Concavity between exact solutions for a particle on the 3-sphere

(a) A particle on the unit 3-sphere has H = −∇² + V with V = −(11/3) cos θ − cos²θ (ħ²/2m = 1), where θ is the angle from a pole. E₀ is its lowest energy. Enclose E₀ using nearby potentials whose lowest states are known in closed form.
(b) As in (a), with V = −(22/3) cos θ − 4 cos²θ.
(c) As in (a), with V = −11 cos θ − 9 cos²θ.

Bounds, including those on roots, are rounded outwards (lower ones down, upper ones up). Gaps and percentages come from the rounded numbers as printed.

(a) The ground state has no node, so work among functions of θ alone. Here ∇²ψ = ψ″ + 2ψ′ cot θ, with weight sin²θ. With c = cos θ ∈ [−1, 1], V = −c² − 11c/3.

Let λ be the coefficient of c in V, here −11/3. The lowest level E(λ) is a minimum of linear functions, so it is concave. With φ = e^c,
  Hφ = [(λ + 3)c − 1]φ
  H(cφ) = [(λ + 5)c² + 2c − 2]φ
  H(c²φ) = [(λ + 7)c³ + 7c² − 4c − 2]φ
At λ = −2N − 3, H keeps polynomials of degree N in c, times φ. The N + 1 eigenfunctions so found have at most N nodes in 0 < θ < π, so they are the lowest.

N = 0, λ = −3: E = −1.

N = 1, λ = −5: the matrix [[−1, −2], [−2, 2]] has the characteristic polynomial (E − 3)(E + 2), with lowest root −2.

N = 2, λ = −7: the matrix [[−1, −2, −2], [−4, 2, −4], [0, −2, 7]] has the characteristic polynomial (E − 3)(E² − 5E − 26), with lowest root 5/2 − √129/2, between −3.179 and −3.1789.

The chord from N = 0 to 1 lies under the curve, so E₀ ≥ (2/3)(−1) + (1/3)(−2) ≥ −1.3334. The chord from N = 2 to 1, continued, lies over it: E₀ ≤ (5/3)(−2) − (2/3)(−3.179) ≤ −1.214.

A trial state does better. Take ψ = 1 + 4c/3 + 2c²/3, so that ψ′ = (−4c/3 − 4/3) sin θ. Averaging over the normalized measure, ⟨cⁿ⁺²⟩/⟨cⁿ⟩ = (n + 1)/(n + 4) and odd moments vanish, so ⟨c²⟩ = 1/4, ⟨c⁴⟩ = 1/8 and ⟨c⁶⟩ = 5/64. Then
  norm = ⟨4c⁴/9 + 16c³/9 + 28c²/9 + 8c/3 + 1⟩ = 1/18 + 7/9 + 1 = 11/6
  kinetic = ⟨−16c⁴/9 − 32c³/9 + 32c/9 + 16/9⟩ = −2/9 + 16/9 = 14/9
  potential = ⟨−4c⁶/9 − 92c⁵/27 − 260c⁴/27 − 380c³/27 − 97c²/9 − 11c/3⟩ = −5/144 − 65/54 − 97/36 = −1699/432
and E₀ ≤ (14/9 − 1699/432)/(11/6) = −1027/792 < −1.2967.

So −1.3334 ≤ E₀ ≤ −1.2967, a gap of 1.1% of the zero-point energy (3.36). Numerically (uncertified) E₀ ≈ −1.30593. On the same scale the lower bound misses it by 0.82%, and the upper bounds −1.2140 and −1.2967 by 2.7% and 0.27%.

(b) With c = cos θ ∈ [−1, 1], V = −4c² − 22c/3.

Let λ be the coefficient of c in V, here −22/3. With φ = e^(2c),
  Hφ = [(λ + 6)c − 4]φ
  H(cφ) = [(λ + 10)c² − c − 4]φ
  H(c²φ) = [(λ + 14)c³ + 4c² − 8c − 2]φ
At λ = −4N − 6, H keeps polynomials of degree N in c, times φ.

N = 0, λ = −6: E = −4.

N = 1, λ = −10: the matrix [[−4, −4], [−4, −1]] has the characteristic polynomial E² + 5E − 12, with lowest root −5/2 − √73/2, between −6.7721 and −6.772.

N = 2, λ = −14: the matrix [[−4, −4, −2], [−8, −1, −8], [0, −4, 4]] has the characteristic polynomial E³ + E² − 80E + 48, with lowest root between −9.7295 and −9.7294.

The chord from N = 0 to 1 lies under the curve, so E₀ ≥ (2/3)(−4) + (1/3)(−6.7721) ≥ −4.9241. The chord from N = 2 to 1, continued, lies over it: E₀ ≤ (5/3)(−6.772) − (2/3)(−9.7295) ≤ −4.8003.

A rough trial state does no better. Take ψ = 1 + 3c + 3c², so that ψ′ = (−6c − 3) sin θ. Averaging over the normalized measure, ⟨cⁿ⁺²⟩/⟨cⁿ⟩ = (n + 1)/(n + 4) and odd moments vanish, so ⟨c²⟩ = 1/4, ⟨c⁴⟩ = 1/8 and ⟨c⁶⟩ = 5/64. Then
  norm = ⟨9c⁴ + 18c³ + 15c² + 6c + 1⟩ = 9/8 + 15/4 + 1 = 47/8
  kinetic = ⟨−36c⁴ − 36c³ + 27c² + 36c + 9⟩ = −9/2 + 27/4 + 9 = 45/4
  potential = ⟨−36c⁶ − 138c⁵ − 192c⁴ − 134c³ − 48c² − 22c/3⟩ = −45/16 − 24 − 12 = −621/16
and E₀ ≤ (45/4 − 621/16)/(47/8) = −441/94 < −4.6914.

So −4.9241 ≤ E₀ ≤ −4.8003, a gap of 1.9% of the zero-point energy (6.44). Numerically (uncertified) E₀ ≈ −4.89566. On the same scale the lower bound misses it by 0.44%, and the upper bounds −4.8003 and −4.6914 by 1.5% and 3.2%.

(c) With c = cos θ ∈ [−1, 1], V = −9c² − 11c.

Let λ be the coefficient of c in V, here −11. With φ = e^(3c),
  Hφ = [(λ + 9)c − 9]φ
  H(cφ) = [(λ + 15)c² − 6c − 6]φ
  H(c²φ) = [(λ + 21)c³ − c² − 12c − 2]φ
At λ = −6N − 9, H keeps polynomials of degree N in c, times φ.

N = 0, λ = −9: E = −9.

N = 1, λ = −15: the matrix [[−9, −6], [−6, −6]] has the characteristic polynomial E² + 15E + 18, with lowest root −15/2 − 3√17/2, between −13.6847 and −13.6846.

N = 2, λ = −21: the matrix [[−9, −6, −2], [−12, −6, −12], [0, −6, −1]] has the characteristic polynomial E³ + 16E² − 75E − 522, with lowest root between −18.5274 and −18.5273.

The chord from N = 0 to 1 lies under the curve, so E₀ ≥ (2/3)(−9) + (1/3)(−13.6847) ≥ −10.5616. The chord from N = 2 to 1, continued, lies over it: E₀ ≤ (5/3)(−13.6846) − (2/3)(−18.5274) ≤ −10.456.

A rough trial state does no better. Take ψ = 1 + 5c + 6c², so that ψ′ = (−12c − 5) sin θ. Averaging over the normalized measure, ⟨cⁿ⁺²⟩/⟨cⁿ⟩ = (n + 1)/(n + 4) and odd moments vanish, so ⟨c²⟩ = 1/4, ⟨c⁴⟩ = 1/8 and ⟨c⁶⟩ = 5/64. Then
  norm = ⟨36c⁴ + 60c³ + 37c² + 10c + 1⟩ = 9/2 + 37/4 + 1 = 59/4
  kinetic = ⟨−144c⁴ − 120c³ + 119c² + 120c + 25⟩ = −18 + 119/4 + 25 = 147/4
  potential = ⟨−324c⁶ − 936c⁵ − 993c⁴ − 497c³ − 119c² − 11c⟩ = −405/16 − 993/8 − 119/4 = −2867/16
and E₀ ≤ (147/4 − 2867/16)/(59/4) = −2279/236 < −9.6567.

So −10.5616 ≤ E₀ ≤ −10.4560, a gap of 1.1% of the zero-point energy (9.46). Numerically (uncertified) E₀ ≈ −10.53904. On the same scale the lower bound misses it by 0.24%, and the upper bounds −10.4560 and −9.6567 by 0.88% and 9.3%.